Entropy of a four-state model with exclusions up to second neighbours on the square lattice

Each site of the infinite square lattice is in one of the states a, b, c, d. Nearest neighbours may not form the pairs bd, cd or dd, and diagonal neighbours may not form the pairs aa, ad, bb, cc or dd, in either order. All allowed configurations have weight 1. Bound κ = lim Z^(1/N), where Z sums these weights on a rectangle of N sites with free boundaries. The entropy per site is ln κ.

Bounds are rounded outwards (lower ones down, upper ones up). Gaps and percentages come from the printed numbers.

Let λₙ and μₙ be the growth factors of Z per row on an open strip and on a cylinder, with rows of n sites. Building Z column by column instead uses a matrix S that is symmetric, because the weights are mirror symmetric. Rayleigh's principle for S, with half of a strip as trial vector, gives κ^(n−m) ≥ λₙ/λₘ for odd m < n, and tr Sⁿ gives κⁿ ≤ μₙ for even n (Calkin–Wilf).

Each growth factor is the top eigenvalue of a transfer matrix T. Rows equivalent under spatial symmetry or exchanging b with c form one class. Entry (i, j) sums the weights of all rows of class j that can follow one of class i. Rows that are forbidden, or that nothing can follow, are left out.

Strip of 1, on a, b, d: T = [1 2 1; 1 2 0; 1 0 0] has the characteristic factor x³ − 3x² − x + 2, so λ₁ ≈ 3.1149.
Strip of 2, on aa, ab, bb, bc: T = [0 0 2 2; 0 2 1 1; 1 2 1 0; 1 2 0 1], so λ₂ = 4. Closing it changes nothing, so μ₂ = λ₂.
Strip of 3, on aaa, aab, aba, abb, abc, bab, bac, bbb, bbc, bcb: T = [0 0 0 0 0 0 0 2 4 2; 0 0 0 0 0 0 0 1 2 1; 0 0 2 2 2 0 0 1 0 1; 0 0 1 2 0 0 0 1 0 0; 0 0 1 0 2 0 0 0 0 1; 0 0 0 0 0 2 2 1 2 1; 0 0 0 0 0 2 2 0 0 0; 1 2 1 2 0 1 0 1 0 0; 1 2 0 0 0 1 0 0 0 0; 1 2 1 0 2 1 0 0 0 1], so λ₃ = 6.
Cylinder of 3, on aaa, aab, abb, abc, bbb, bbc: T = [0 0 0 0 2 6; 0 0 0 0 1 1; 0 0 1 0 1 0; 0 0 0 1 0 0; 1 3 3 0 1 0; 1 1 0 0 0 0], so μ₃ = 4.
Cylinder of 4, on aaaa, aaab, aabb, aabc, abab, abac, abbb, abbc, abcb, bbbb, bbbc, bbcc, bcbc: T = [0 0 0 0 0 0 0 0 0 2 8 4 2; 0 0 0 0 0 0 0 0 0 1 2 0 1; 0 0 0 0 0 0 0 0 0 1 0 0 0; 0 0 0 0 0 0 0 0 0 0 0 0 1; 0 0 0 0 2 2 2 4 2 1 2 0 1; 0 0 0 0 2 2 0 0 0 0 0 0 0; 0 0 0 0 1 0 2 0 0 1 0 0 0; 0 0 0 0 1 0 0 0 0 0 0 0 0; 0 0 0 0 1 0 0 0 2 0 0 0 1; 1 4 4 0 2 0 4 0 0 1 0 0 0; 1 2 0 0 1 0 0 0 0 0 0 0 0; 1 0 0 0 0 0 0 0 0 0 0 0 0; 1 4 0 4 2 0 0 0 4 0 0 0 1] has the characteristic factor x² − 8x + 4, so μ₄ = 4 + 2√3 ≈ 7.4641.

Each eigenvalue lies between a Rayleigh quotient and the largest ratio (Tv)ᵢ/vᵢ of a positive vector (Collatz–Wielandt), and what follows uses those enclosures unrounded, or the exact values. The table takes the best m, and gives the least gap so far in ln κ over the entropy, Δ ≈ 0.44 per site. The time at n = 5 includes finding μ₅.
n | m | κ ≥ | κ ≤ | gap/Δ | time
2 | 1 | 1.2841 | 2.0000 | 101% | <0.01 s
3 | 1 | 1.3878 | – | 83% | <0.01 s
4 | 3 | 1.4999 | 1.6529 | 22% | <0.01 s
5 | 3 | 1.5102 | – | 21% | 0.01 s
6 | 5 | 1.5253 | 1.5875 | 9.1% | 0.04 s
7 | 5 | 1.5276 | – | 8.7% | 0.04 s
8 | 7 | 1.5322 | 1.5658 | 4.9% | 1 s
9 | 7 | 1.5331 | – | 4.8% | 2 s

Altogether 1.5331 ≤ κ ≤ 1.5658, so 0.427 ≤ ln κ ≤ 0.449. Averaging each interaction independently, like Pauling, gives κ ≈ 4 × (11/16)² × 25/64 = 0.73853, whose logarithm lies 166% of Δ below the lower bound.